Two spinless fermions in a box, in one dimension

Two spinless fermions (ħ = m = 1) move in the continuum between hard walls at x = ±8. They have the Rydberg-dressed repulsion w(r) = 2/[1 + r⁶]. E is the lowest level, and E′ the second level.

Bounds, including those on one-particle levels, are rounded outwards (lower ones down, upper ones up). Gaps come from the printed numbers.

The lowest one-particle levels are:
orbital | free wavenumber | energy | certified at least
1 | (1/16)π | 0.01928 | 0.01927
2 | (1/8)π | 0.07711 | 0.07710
3 | (3/16)π | 0.17349 | 0.17348
4 | (1/4)π | 0.30843 | 0.30842
5 | (5/16)π | 0.48191 | 0.48191
6 | (3/8)π | 0.69396 | 0.69395
Dropping w gives E ≥ 0.01927 + 0.07710 = 0.09637.

A preliminary trial state gives E ≤ 0.11. Bazley's inequality w ≥ P[P(w + c)⁻¹P]⁻¹P − c holds for any projection P and shift c > 0. If P keeps the orbital products with energy under the cutoff 0.11 + c, all others stay at or above 0.11, and a finite matrix gives the bound. For the orbitals (1,2) alone, ⟨w⟩ ≈ 0.262 − 0.250 ≈ 0.012 would become 1/9.754 − 0.1 ≈ 0.003 at c = 0.1. The cutoff 0.21 keeps (1,2) and (1,3), where 1/(w + 0.1) ≈ [[9.754, 0], [0, 9.539]]. From unrounded entries and orbital energies, H becomes [[0.0989, 0], [0, 0.1976]], which gives 0.098. The best trial state's main configurations in the first eight orbitals have these uncertified weights.
orbitals | energy | in that matrix's lowest state | in the best trial state
(1,2) | 0.01927 + 0.07710 = 0.09637 | 1.0000 | 0.9926
(2,3) | 0.07710 + 0.17348 = 0.25058 | left out | 0.0046
(3,4) | 0.17348 + 0.30842 = 0.48190 | left out | 0.0012
(4,5) | 0.30842 + 0.48191 = 0.79033 | left out | 0.0005
(1,4) | 0.01927 + 0.30842 = 0.32769 | left out | 0.0003
(5,6) | 0.48191 + 0.69395 = 1.17586 | left out | 0.0003
all others | – | under 0.0005 | 0.0005

Rayleigh–Ritz gives upper bounds, and gaps are relative to w's effect, 0.00715.
c | cutoff | states | lower | upper | gap | time
0.1 | 0.21 | 2 | 0.0989 | 0.1085 | 134% | 20 ms
0.3 | 0.41 | 5 | 0.1005 | 0.1066 | 85% | 20 ms
1 | 1.11 | 16 | 0.1024 | 0.1050 | 36% | 20 ms
3 | 3.11 | 53 | 0.10334 | 0.10382 | 6.7% | 30 ms
10 | 10.11 | 187 | 0.103504 | 0.103516 | 0.17% | 50 ms
So 0.103504 ≤ E ≤ 0.103516. The trial state has ⟨w⟩ ≈ 0.00433 and largest natural occupations 0.998, 0.998, 0.002, 0.002.

The same method encloses the other states.
state | bound without w | main orbitals and weight | lower | upper | minus E
second level | 0.19275 | (1,3), 99% | 0.206796 | 0.206816 | [0.103280, 0.103312]
third level | 0.25058 | (2,3), 98% | 0.2683608 | 0.2683639 | [0.1648448, 0.1648599]

Other repulsions give:
w | E | E′ − E
0.2/[1 + r⁶] | [0.09750, 0.09751] | [0.09745, 0.09747]
0.5/[1 + r⁶] | [0.09894, 0.09895] | [0.09882, 0.09884]
1/[1 + r⁶] | [0.10083, 0.10084] | [0.10067, 0.10069]
3/[1 + r⁶] | [0.10534, 0.10535] | [0.10509, 0.10512]